Certified correlations of the spin-(½, 1) XYZ bond-alternating chain

Each cell n ∈ ℤ has spins aₙ and bₙ of lengths ½ and 1 (ħ = 1), and

H = Σₙ [−aˣₙbˣₙ − 0.5 aʸₙbʸₙ − 0.4 aᶻₙbᶻₙ + bˣₙaˣₙ₊₁ + 0.5 bʸₙaʸₙ₊₁ + 0.4 bᶻₙaᶻₙ₊₁].

Bound the mean of O = aʸₙbʸₙ, averaged over n, in every ground state, and then other correlations.

Bounds, including those on probabilities, are rounded outwards (lower ones down, upper ones up). Widths and probabilities come from the printed bounds.

The spectrum of O runs from −0.5 to 0.5. A matrix-product state of bond dimension χ = 16 has energy at most U = −1.05299 per cell. A ground state of H is a trial state for H + tΣₙO, so if that operator's energy is at least L(t), then t⟨O⟩ ≥ L(t) − U.

For t = 0.25, that operator is the sum of the translates of

K = −0.95 aˣ₂bˣ₂ − 0.05 aˣ₃bˣ₃ − 0.15 aʸ₂bʸ₂ − 0.1 aʸ₃bʸ₃ − 0.25 aᶻ₂bᶻ₂ − 0.15 aᶻ₃bᶻ₃ + 0.3 bˣ₁aˣ₂ + 0.7 bˣ₂aˣ₃ + 0.25 bʸ₁aʸ₂ + 0.25 bʸ₂aʸ₃ + 0.25 bᶻ₁aᶻ₂ + 0.15 bᶻ₂aᶻ₃.

The sectors of K begin at −1.0538 for even parity under Π(−1)^(s − m) and −1.0543 for odd. So ⟨O⟩ ≥ (−1.055 + 1.05299)/0.25 ≥ −0.009.

For t = −0.25, take

K = −0.85 aˣ₂bˣ₂ − 0.15 aˣ₃bˣ₃ − 0.5 aʸ₂bʸ₂ − 0.25 aʸ₃bʸ₃ − 0.3 aᶻ₂bᶻ₂ − 0.1 aᶻ₃bᶻ₃ + 0.25 bˣ₁aˣ₂ + 0.75 bˣ₂aˣ₃ + 0.2 bʸ₁aʸ₂ + 0.3 bʸ₂aʸ₃ + 0.25 bᶻ₁aᶻ₂ + 0.15 bᶻ₂aᶻ₃.

The sectors of K begin at −1.0681 for even parity and −1.066 for odd. So ⟨O⟩ ≤ (−1.069 + 1.05299)/(−0.25) ≤ 0.065.

Averaged over translations, any state's density matrix on the consecutive sites a₁, b₁, a₂, b₂, a₃, b₃ (written a₁…b₃) has equal marginals on its first and last four spins. Minimizing the energy over all such matrices, at round values of t picked with hindsight from the optimization below, gives:

t | L(t) | ⟨O⟩
−0.1 | −1.0560 | ≤ 0.031
−0.05 | −1.0544 | ≤ 0.029
−0.02 | −1.05360 | ≤ 0.031
0.02 | −1.05280 | ≥ 0.009
0.05 | −1.0524 | ≥ 0.011
0.1 | −1.0519 | ≥ 0.010

With t optimized for each side, and shown rounded, the interval closes as follows. Each row rests on separate certificates, which are not printed. Widths are fractions of the operator's spectral range.

best cluster tried of each length, by L(0) | L(0) | best t (lower, upper) | ⟨O⟩ | width | time
b₁a₂b₂ | −1.0615 | 0.26, −0.267 | −0.022 to 0.108 | 13% | 0.04 s
a₁…b₂ | −1.0612 | 0.309, −0.26 | −0.018 to 0.099 | 12% | 0.06 s
b₁…b₃ | −1.05347 | 0.078, −0.075 | 0.009 to 0.034 | 2.5% | 0.3 s
a₁…b₃ | −1.05317 | 0.048, −0.048 | 0.012 to 0.028 | 1.6% | 1 s

Without any U, a₁…b₃ allows −0.5 to 0.5; with U = −0.99999 (χ = 1), −0.100 to 0.161; with U = −1.05236 (χ = 2), 0.004 to 0.036.

The same method bounds other means. The last two columns, from the density matrix that gives L(0) and from the trial state, are uncertified.

operator | spectral range | proved on a₁…b₃ | width | at L(0) | trial state
aˣₙbˣₙ | 1 | 0.4530 to 0.4628 | 0.98% | 0.4580 | 0.4587
aʸₙbʸₙ | 1 | 0.012 to 0.028 | 1.6% | 0.020 | 0.019
aᶻₙbᶻₙ | 1 | −0.016 to −0.002 | 1.4% | −0.009 | −0.009
bˣₙaˣₙ₊₁ | 1 | −0.4861 to −0.4819 | 0.42% | −0.4841 | −0.4845
bʸₙaʸₙ₊₁ | 1 | −0.125 to −0.110 | 1.5% | −0.118 | −0.117
bᶻₙaᶻₙ₊₁ | 1 | −0.122 to −0.107 | 1.5% | −0.114 | −0.114
(bᶻₙ)² | 1 | 0.498 to 0.518 | 2.0% | 0.508 | 0.508
aˣₙaˣₙ₊₁ | 0.5 | −0.2260 to −0.2198 | 1.2% | −0.2229 | −0.2233
aᶻₙaᶻₙ₊₁ | 0.5 | −0.0086 to −0.0019 | 1.3% | −0.0052 | −0.0053

These averages over n have consequences. The term −0.4 aᶻₙbᶻₙ has a positive mean energy, at least 0.00080. The spin bₙ has z component 0 with mean probability 48.2 to 50.2%.